Euler–Rayleigh sums for a confined well in four dimensions

(a) A particle in four dimensions is kept in r < 1, with ψ = 0 at r = 1. It has H = p² − λv, with ħ = 1 and v = 1/r. Enclose the coupling λ₁ above which it has a negative level. Also bound the next such coupling λ₂ with the same symmetry.
(b) Enclose the coupling λ₁ above which it has a negative level with angular momentum ℓ = 3. The rest is as in (a).

Bounds are rounded outwards (lower ones down, upper ones up). Gaps and percentages come from the rounded numbers as printed.

(a) The lowest state f is radial. Here ∇²f = f″ + 3f′/r, with weight r³. The wall sets f(1) = 0. The regular solution of −∇²f = λvf is Σ(−λ)ᵏfₖ, with f₀ = 1, and each rⁿ in vfₖ puts rⁿ⁺²/((n + 2)(n + 4)) into fₖ₊₁. With cₖ = fₖ(1), Σ(−λ)ᵏcₖ is entire of order ½ and equals Π(1 − λ/λⱼ). Newton's identities give sₖ = Σλⱼ⁻ᵏ, and sₖ^(−1/k) < λ₁ < sₖ₋₁/sₖ.

Order 1:
  f₁ = r/3
  c₁ = 1/3
  s₁ = c₁ = 1/3
so λ₁ ≥ 3.

Order 2:
  f₂ = r²/24
  c₂ = 1/24
  s₂ = c₁s₁ − 2c₂ = 1/9 − 1/12 = 1/36
so λ₁ ≥ 6 and λ₁ ≤ 12.

Order 3:
  f₃ = r³/360
  c₃ = 1/360
  s₃ = c₁s₂ − c₂s₁ + 3c₃ = 1/108 − 1/72 + 1/120 = 1/270
so λ₁ ≥ 6.46 and λ₁ ≤ 7.5.

Order 4:
  f₄ = r⁴/8640
  c₄ = 1/8640
  s₄ = c₁s₃ − c₂s₂ + c₃s₁ − 4c₄ = 1/810 − 1/864 + 1/1080 − 1/2160 = 7/12960
so λ₁ ≥ 6.559 and λ₁ ≤ 6.858.

Order 5:
  f₅ = r⁵/302400
  c₅ = 1/302400
  s₅ = c₁s₄ − c₂s₃ + c₃s₂ − c₄s₁ + 5c₅ = 7/38880 − 1/6480 + 1/12960 − 1/25920 + 1/60480 = 11/136080
so λ₁ ≥ 6.5838 and λ₁ ≤ 6.6819.

So 6.5838 ≤ λ₁ ≤ 6.6819, a gap of 1.5% of λ₁ itself. Numerically (uncertified) λ₁ ≈ 6.59365. On the same scale the lower bounds 3.0000, 6.0000, 6.4600, 6.5590 and 6.5838 miss it by 55%, 9.0%, 2.0%, 0.53% and 0.15%, and the upper bounds 12.0000, 7.5000, 6.8580 and 6.6819 by 82%, 14%, 4.0% and 1.3%.

Removing the first term from s₃, which works best, gives λ₂ ≥ (1/270 − 1/6.6819³)^(−1/3) ≥ 14.1, against about 17.7 (uncertified).

(b) Writing ψ = r³Yf(r), with Y a spherical harmonic, makes f a radial function in 10 dimensions, with ∇²f = f″ + 9f′/r and weight r⁹. The regular solution of −∇²f = λvf is Σ(−λ)ᵏfₖ, with f₀ = 1, and each rⁿ in vfₖ puts rⁿ⁺²/((n + 2)(n + 10)) into fₖ₊₁.

Order 1:
  f₁ = r/9
  c₁ = 1/9
  s₁ = c₁ = 1/9
so λ₁ ≥ 9.

Order 2:
  f₂ = r²/180
  c₂ = 1/180
  s₂ = c₁s₁ − 2c₂ = 1/81 − 1/90 = 1/810
so λ₁ ≥ 28.4 and λ₁ ≤ 90.

Order 3:
  f₃ = r³/5940
  c₃ = 1/5940
  s₃ = c₁s₂ − c₂s₁ + 3c₃ = 1/7290 − 1/1620 + 1/1980 = 1/40095
so λ₁ ≥ 34.2 and λ₁ ≤ 49.5.

Order 4:
  f₄ = r⁴/285120
  c₄ = 1/285120
  s₄ = c₁s₃ − c₂s₂ + c₃s₁ − 4c₄ = 1/360855 − 1/145800 + 1/53460 − 1/71280 = 17/28868400
so λ₁ ≥ 36 and λ₁ ≤ 42.4.

Order 5:
  f₅ = r⁵/18532800
  c₅ = 1/18532800
  s₅ = c₁s₄ − c₂s₃ + c₃s₂ − c₄s₁ + 5c₅ = 17/259815600 − 1/7217100 + 1/4811400 − 1/2566080 + 1/3706560 = 1/67552056
so λ₁ ≥ 36.8 and λ₁ ≤ 39.78.

So 36.80 ≤ λ₁ ≤ 39.78, a gap of 8.0% of λ₁ itself. Numerically (uncertified) λ₁ ≈ 37.363. On the same scale the lower bounds 9.00, 28.40, 34.20, 36.00 and 36.80 miss it by 76%, 24%, 8.5%, 3.6% and 1.5%, and the upper bounds 90.00, 49.50, 42.40 and 39.78 by 141%, 32%, 13% and 6.5%.

Removing the first term from s₃, which works best, gives λ₂ ≥ (1/40095 − 1/39.78³)^(−1/3) ≥ 47.9, against about 64.3 (uncertified).